Sharing out the kinetic energy in HeH₁₂¹³⁺ as a centred cuboctahedron

Nucleus 1 (charge 2) is at the origin; nuclei 2–13 (charge 1) are 1.5 from the origin along the permutations of (±1,±1,0). They are held fixed. An electron in ℝ³, at distances r₁, …, r₁₃ from them, has H = −½Δ − 2/r₁ − 1/r₂ − … − 1/r₁₃ in atomic units. How well do fragments of fewer than 13 nuclei bound its ground energy E from below?

Bounds are rounded outwards (lower ones down, upper ones up). Gaps, and the percentages of them closed, come from the printed bounds.

The point group Oh makes the sites within {2–13} equivalent. The distances are
site | to 1 | to 2–13
1 | – | 1.5 (×12)
2 | 1.5 | 1.5 (×4), 2.12 (×2), 2.60 (×4), 3

If H is an average of Hamiltonians with charges on fewer sites, E is at least the average of their ground energies, since H's ground state is a trial state for each of these fragments. If each fragment's weight is shared among its images under Oh, it's enough to match the total charges 2 on {1} and 12 on {2–13}. Single atoms do best with charge 14 each and the weights 1/7 and 6/7, which gives E ≥ −98. For more sites, a search with linear programs picks weights, and charges in steps of 1. Beyond pairs it skips some sets of sites, favouring the most spread out. Pairs are certified in spheroidal coordinates, larger fragments by Birman–Schwinger.

With nearest-neighbour pairs:
−½Δ − 7/r₁ − 7/r₂ (sites 1.5 apart) ≥ −29.19, weight 2/7
−½Δ − 7/r₂ − 7/r₃ (sites 1.5 apart) ≥ −29.19, weight 5/7
The charges add up: (2/7)(7) = 2 on {1}; (2/7)(7) + (5/7)(14) = 12 on {2–13}. So E ≥ −(2/7)(29.19) − (5/7)(29.19) ≥ −29.19.

With all pairs:
−½Δ − 7/r₁ − 7/r₂ (sites 1.5 apart) ≥ −29.19, weight 2/7
−½Δ − 7/r₂ − 7/r₁₃ (sites 3 apart) ≥ −26.84, weight 5/7
The charges add up: (2/7)(7) = 2 on {1}; (2/7)(7) + (5/7)(14) = 12 on {2–13}. So E ≥ −(2/7)(29.19) − (5/7)(26.84) ≥ −27.52.

With triples:
−½Δ − 5/r₁ − 5/r₂ − 5/r₁₃ (sites 1.5, 1.5, 3 apart) ≥ −19.29, weight 2/5
−½Δ − 4/r₂ − 4/r₈ − 4/r₁₂ (sites 2.60, 2.60, 2.60 apart) ≥ −11.23, weight 1/3
−½Δ − 5/r₂ − 5/r₈ − 5/r₁₂ ≥ −16.66, weight 4/15
The charges add up: (2/5)(5) = 2 on {1}; (2/5)(10) + (1/3)(12) + (4/15)(15) = 12 on {2–13}. So E ≥ −(2/5)(19.29) − (1/3)(11.23) − (4/15)(16.66) ≥ −15.91.

With quadruples:
−½Δ − 4/r₁ − 4/r₂ − 4/r₈ − 4/r₁₂ (sites 1.5, 1.5, 1.5, 2.60, 2.60, 2.60 apart) ≥ −16.08, weight 1/2
−½Δ − 3/r₂ − 3/r₅ − 3/r₁₁ − 3/r₁₂ (sites 2.12, 2.60, 2.60, 2.60, 2.60, 2.12 apart) ≥ −8.46, weight 1/2
The charges add up: (1/2)(4) = 2 on {1}; (1/2)(12) + (1/2)(12) = 12 on {2–13}. So E ≥ −(1/2)(16.08) − (1/2)(8.46) ≥ −12.27.

All 13 nuclei together, with 20 Sturmian shells each, give −9.9665 ≤ E ≤ −9.9590 in 3.3 s. Gaps are measured from −9.9590.
fragments | site sets tried | lower | gap/(−E) | previous gap closed | added time
atoms | 2 | −98 | 884% | – | –
nearest-neighbour pairs | 2 | −29.19 | 193% | 78% | 0.1 s
all pairs | 5 | −27.52 | 176% | 9% | 0.2 s
triples | 7 | −15.91 | 60% | 66% | 6.4 s
quadruples | 7 | −12.27 | 23% | 61% | 10 s

By weight, the chosen pairs are 2.57 apart, against 2.05 over all 78 pairs. Searching again without one pair and its equivalents takes −27.52 to −34.01 for {1,2} and −27.77 for {2,13}. The pair bound lets each fragment choose its own state, with these uncertified moments:
state | ⟨−½Δ⟩ | ⟨1/r⟩ at 1 | ⟨1/r⟩ at 2–13
{1,2}, charges 7, 7 | 24.4 | 3.83 | 3.83
{2,13}, charges 7, 7 | 24.5 | – | 3.67
all 13 | 2.2 | 2.08 | 0.666
On average they pay 24.5 of kinetic energy for 52.0 of attraction, where the real state pays 2.2 for 12.2.

The nuclei repel by at least 48.89, so the −29.19 from nearest-neighbour pairs, unlike the atoms' bound, puts this geometry above −2, the energy of He⁺ and 12 distant bare nuclei.